How much frustration a ferromagnet on the deltoidal trihexagonal lattice with centred squares survives, J = (−1, −1, J₃, −1, −1)

Spins 1/2 sit on the infinite deltoidal trihexagonal lattice with centred squares. Its 2D cell has twelve sites (A, B1 to B3, C1, C2, D1 to D6), and B1(−1,1) is B1 shifted by (−1,1) cells. Each cell's 36 bonds form five symmetry classes:
class 1, J₁ = −1: A–B1, A–B1(−1,1), A–B2, A–B2(0,1), A–B3, A–B3(−1,0) (making a connected net)
class 2, J₂ = −1: B1–C1, B1–C2, B2–C1, B2–C2(−1,0), B3–C1(0,1), B3–C2 (making a connected net)
class 3, J₃ > 0: B1–D1, B1–D2, B1–D3, B1–D5, B2–D1, B2–D2(−1,0), B2–D4(−1,0), B2–D6(0,−1), B3–D3(0,1), B3–D4, B3–D5, B3–D6 (spokes, making a connected net)
class 4, J₄ = −1: C1–D1, C1–D3, C1–D6(0,−1), C2–D2, C2–D4, C2–D5 (spokes, making three-arm stars)
class 5, J₅ = −1: A–D1, A–D2(−1,1), A–D3(−1,1), A–D4(−1,0), A–D5, A–D6 (spokes, making six-arm stars)
H = Σ J Sᵢ·Sⱼ counts each bond once, with ħ = 1. Bound J₃*, the largest J₃ at which the fully polarized state is a ground state.

Bounds are rounded outwards (lower ones down, upper ones up), and a tiny safety margin can shift even round values. Gaps come from the printed bounds.

Let p₁, p₂, p₃, p₄, p₅ average the singlet projector Π = 1/4 − S·S by class. A cell's energy exceeds the polarized state's by 6p₁ + 6p₂ − 12J₃p₃ + 6p₄ + 6p₅. Three spins obey aΠ₁₂ + bΠ₂₃ ≥ Π₁₃/(1/a + 1/b) for a, b > 0, like conductances in series. The path B1–C1–D1 spans a class-3 bond. Sharing each ferromagnetic coupling among that path's symmetry copies gives 1/2 to its one class-2 bond and 1/2 to its one class-4 bond. So J₃* ≥ 1/(2 + 2) = 1/4.

To test a magnon, tilt the spins by small angles proportional to u = 0, −1, −1, −1, 0, 0, 1, 1, 1, 1, 1, 1 on A, B1, B2, B3, C1, C2, D1, D2, D3, D4, D5, D6 in every cell. A bond's Π is then proportional to (Δu)², and by class Σ(Δu)² is 6 × 1² = 6, 6 × 1² = 6, 12 × 2² = 48, 6 × 1² = 6 and 6 × 1² = 6. So J₃* ≤ (6 + 6 + 6 + 6)/48 = 1/2 = 0.5.

A search for compact bound states of two, three or four magnons found none that beats one magnon.

Spread the coefficients of 6p₁ + 6p₂ − 12J₃p₃ + 6p₄ + 6p₅ over a cluster to make an operator W, perhaps with added terms whose weights cancel over equivalent places. If W ≥ 0, then summing its symmetry copies shows that no state lies below the polarized one, so J₃* ≥ J₃. Here is one of 12 clusters tried with tuned weights, the best trade-off of bound and simplicity in its size range:
I, D1 with its four neighbours: D1, C1, A, B1, B2
The table has the best J₃ at which a search by Newton's method certified each, to 0.001, with the number of free weights in brackets.
cluster | sites | equal weights | tuned weights | added pair terms | added four-site terms | gap relative to 0.500 | seconds
I | 5 | 0.499 | none free | none free | none free | 0.20% | <0.1

At J₃ = 0.49, number the sites of I from 1 to 5 and share out these weights evenly:
Π, class 1, total 6: 6 over 3–4, 3–5
Π, class 2, total 6: 6 over 2–4, 2–5
Π, class 3, total −5.88: −5.88 over 1–4, 1–5
Π, class 4, total 6: 6 over 1–2
Π, class 5, total 6: 6 over 1–3
Interval Cholesky factorization proves W ≥ 0.085 outside the polarized multiplet, where it vanishes, so J₃* ≥ 0.49. The table's 0.499 comes from a separate certificate at that J₃, with equal weights.

The best lower bound is the table's entry for I with equal weights, whose certificate isn't printed. So 0.499 ≤ J₃* ≤ 0.500. The two sides are only 0.001 apart.